Casimir inequalities for a spin-½ Heisenberg strip with three sites, one square and one pendant spin per cell

Each cell n ∈ ℤ has spins aₙ, bₙ and cₙ of length ½ (ħ = 1), and

H = Σₙ [aₙ·bₙ + aₙ·cₙ + cₙ·aₙ₊₂ + aₙ·aₙ₊₁].

Bound the ground-state energy per cell, e, in exact rationals by adding angular momenta.

Bounds and percentage ranges are rounded outwards (lower ends down, upper ends up), but a fraction's decimal after ≈ is rounded to the nearest. The gap and percentages come from the printed bounds.

Averaged over n, let x = ⟨aₙ·bₙ⟩, y = ⟨aₙ·cₙ + cₙ·aₙ₊₂⟩/2 and z = ⟨aₙ·aₙ₊₁⟩, so that e = x + 2y + z. A block here is two groups of spins, with one coupling inside each and one between them. The pairs in a group of total length A add up to [A(A + 1) − Σs(s + 1)]/2, and groups of lengths A ≥ B have a scalar product in [−B(A + 1), AB]. A block's lowest level, averaged over its images under the lattice's symmetries, is a linear inequality on the means, and a linear program combines these.

Single bonds give x ≥ −3/4, y ≥ −3/4 and z ≥ −3/4, so e ≥ −3/4 − 3/2 − 3/4 = −3.

Blocks of three spins:
- a₁·(b₁ + a₂) ≥ −½×(1 + 1), so x + z ≥ −1 (the last optimum had −3/2).
- c₁·(a₁ + a₃) ≥ −½×(1 + 1), so y ≥ −1/2 (was −3/4).
Then e = (x + z) + 2y ≥ −1 − 1 = −2. An optimal point is x = −1/2, y = −1/2, z = −1/2.

Blocks of four spins:
- a₃·(c₁ + b₃ + c₃) ≥ −½×(3/2 + 1), so x + 2y ≥ −5/4 (was −3/2).
- a₂·(a₁ + b₂ + a₃) ≥ −½×(3/2 + 1), so x + 2z ≥ −5/4 (was −3/2).
- a₃·(c₁ + a₂ + c₃) ≥ −½×(3/2 + 1), so 2y + z ≥ −5/4 (was −3/2).
Then e = (2/3)(x + 2y) + (1/3)(x + 2z) + (1/3)(2y + z) ≥ −5/6 − 5/12 − 5/12 = −5/3 ≈ −1.6667. An optimal point is x = −5/12, y = −5/12, z = −5/12.

Blocks of five spins:
- a₃·(c₁ + a₂ + b₃ + c₃) ≥ −½×(2 + 1), so x + 2y + z ≥ −3/2 (was −5/3).
Then e = (x + 2y + z) ≥ −3/2 = −1.5. An optimal point is x = −3/8, y = −3/8, z = −3/8. Such blocks of six gain nothing in x, y and z alone.

All two-group blocks of up to six among nine consecutive spins (ordered a₁, b₁, c₁, a₂, …), with 18 unknowns, stay at −3/2.

From above, take products of blocks in which two groups at full length are coupled to their least total spin. The projection theorem gives the moments, and a bond between blocks has their product. Periods of 1, 2 and 3 cells were searched.
- Single spins, repeated every two cells: point a₁, b₂, c₂ up and b₁, c₁, a₂ down. Then x = −1/4, y = −1/4 and z = −1/4, so e ≤ −1.
- Pairs: nothing lower was found.
- Up to five spins, repeated every two cells: couple b₁ + c₁ (spin 1) with a₁ to total spin ½, pointing up, so that, for example, ⟨a₁·b₁⟩ = −1/2, ⟨bᶻ₁⟩ = 1/3 and ⟨aᶻ₁⟩ = −1/6; likewise b₂ + c₂ with a₂, pointing down. Then x = −1/2, y = (−2×1/2 − 2×1/18)/4 = −5/18 and z = −1/36, so e ≤ −13/12 ≈ −1.0833.

Numerically, locally translation-invariant density matrices on 11 spins certify e ≥ −1.415 (0.8 s for the best cluster tried), and a matrix-product state of bond dimension 32 certifies e ≤ −1.372 (0.9 s). The gap between the rational bounds −3/2 and −13/12 is 0.417, about 30% of |e| ≈ 1.372. By the numerical bounds, the rational lower bound's own error is 20 to 31% of that gap.

The matrix-product state has x = −0.418, y = −0.352 and z = −0.249 (uncertified).

With coupling J on the z bonds, e = x + 2y + Jz. Other blocks then matter too:
- a₃·(c₁ + a₂ + b₃ + c₃ + a₄) ≥ −½×(5/2 + 1), so x + 2y + 2z ≥ −7/4.
- a₂·(a₁ + c₂ + a₃) ≥ −½×(3/2 + 1), so y + 2z ≥ −5/4.

J | optimal x, y, z | e ≥
0 to 2 | −3/4, −1/4, −1/4 | −5/4 − (1/4)J
2 to 4 | −1/4, −1/4, −1/2 | −3/4 − (1/2)J